Stability against breakup of charges (−2, −2, +2, +3) of masses (5, 5, 3, 1)

Four point charges move in continuous three-dimensional space, with H = Σ pᵢ²/2mᵢ + Σᵢ<ⱼ qᵢqⱼ/rᵢⱼ and ħ = 1. Particles 1 to 4 have charges −2, −2, +2, +3 and masses 5, 5, 3, 1. E is the bottom of the spectrum, at zero total momentum, with identical particles symmetric in space. Labels such as 13 name groups of particles. Is there a bound state, and by how much?

All bounds are rounded outwards (lower ones down, upper ones up), with T and the required −V rounded up. Percentages come from the printed numbers and, except the first trial function's, are rounded down.

By the HVZ theorem the continuum starts at the lowest breakup into two fragments. A trial energy proves binding only against lower bounds on those. A fragment with no attraction counts as 0, and a pair with attraction −g/r and ν = 1/mᵢ + 1/mⱼ has −g²/(2ν). Triples are bounded below by a verified local energy (Barta) or by their pairs. Upper bounds come from Gaussians or from their own breakups. Rounded outwards:
13, 23: g = 4, ν = 8/15, energy −15
14, 24: g = 6, ν = 1.2, energy −15
123: [−15.939, −15.819], at least 5.4% below its pair 13
124: [−20.839, −20.796], at least 38% below its pair 14
134, 234: [−15.053, −15.000], not shown to be below its pair 13

The breakups, up to symmetry, are:
fragments | their charges | energy
13 + 24 | 0, +1 | −30
124 + 3 | −1, +2 | [−20.839, −20.796]
123 + 4 | −2, +3 | [−15.939, −15.819]
134 + 2 | +3, −2 | [−15.053, −15.000]
12 + 34 | −4, +5 | 0
The lowest is 13 + 24.

A first trial function is exp(−Σ aᵢⱼrᵢⱼ²), with a₁₃ = a₂₃ = 7.3, a₁₄ = a₂₄ = 2.8 and the rest zero. Its kinetic energy is (3/2)Σaν ≈ (3/2)(2 × 7.3 × 8/15 + 2 × 2.8 × 1.2) ≈ 21.8. Each ⟨1/r⟩ is √(8/(πΩ)), where Ω is the pair's resistance in a network of conductances aᵢⱼ: Ω₁₂ = 0.1980, Ω₁₃ = Ω₂₃ = 0.1180, Ω₁₄ = Ω₂₄ = 0.2281, Ω₃₄ = 0.2471. The potential energy is 4 × 3.586 − 8 × 4.645 − 12 × 3.341 + 6 × 3.210 ≈ −43.6. The total, about −21.8, is 27% short of −30.000.

Sums of such Gaussians, symmetrized and with every aᵢⱼ locally optimized as a random search adds terms, under a growing cap on their widths, give in ball arithmetic the upper bounds U. Margins are relative, and rounded down.
Gaussians | U | margin below −30.000 | seconds
1 | −25.5 | −15.0% | 0.01
3 | −29.3 | −2.34% | 0.05
8 | −30.7 | 2.33% | 0.2
20 | −31.233 | 4.11% | 0.7
60 | −31.335 | 4.45% | 1.9
200 | −31.343 | 4.47% | 10

U first passes −30.000 with eight Gaussians. The system is bound, by at least 1.34. A separate splitting of H into triples gives E ≥ −36.80, so the binding energy is at most 6.80.

In the last trial state (⟨1/r⟩ is rounded so as to raise the energy, and ⟨r⟩ is uncertified):
pairs | qᵢqⱼ | ⟨1/r⟩ | ⟨r⟩ | ⟨r⟩ of the pair alone
12 | +4 | 3.1818 | 0.404 | –
13, 23 | −4 | 5.3569 | 0.309 | 0.200
14, 24 | −6 | 4.0727 | 0.376 | 0.300
34 | +6 | 2.7191 | 0.480 | –
Its potential energy is thus V ≤ −62.685, and its kinetic energy is found to be T ≤ 22.614/m₁ + 22.614/m₂ + 26.977/m₃ + 13.307/m₄. For other masses the same state, best dilated, gives E ≤ −V²/(4T). That proves binding if it's below each breakup whose fragments don't have opposite charges, since a 1/r tail binds any that do. For example:
change | T | E ≤ | those breakups ≥ | verdict
m₁ × 0.8 | 32.476 | −30.24 | −29.40 (14 + 23) | bound
m₁ × 1.25 | 30.441 | −32.27 | −31.22 (13 + 24) | bound
m₃ × 0.8 | 33.594 | −29.24 | −27.98 (13 + 24) | bound
m₃ × 1.25 | 29.547 | −33.24 | −32.15 (13 + 24) | bound
m₄ × 0.8 | 34.672 | −28.33 | −27.42 (13 + 24) | bound
m₄ × 1.25 | 28.684 | −34.24 | −33.00 (13 + 24) | bound
m₁ and m₂ × 0.8 | 33.607 | −29.23 | −28.12 (13 + 24) | bound
m₁ and m₂ × 1.25 | 29.536 | −33.25 | −31.74 (13 + 24) | bound
At the original masses it's enough that −V ≥ 61.331 > √(4 × 31.345 × 30.000). The repulsions add up to at most 29.05 and can only raise thresholds, so they could all be 4.6% stronger.

Suppose that only one level of the trial state's symmetry lay below ρ = −30.000, which isn't proved. With the state's variance of 19.5 and ρ − U ≥ 1.34, Temple's inequality would give E ≥ −31.34351 − 19.5/1.34 ≥ −45.9, no better than −36.80. A further calculation, which weights the residual by the inverse kinetic energy (Lehmann and Goerisch), would give −31.3599. Without the hypothesis, this shows only that some level lies between that value and ρ.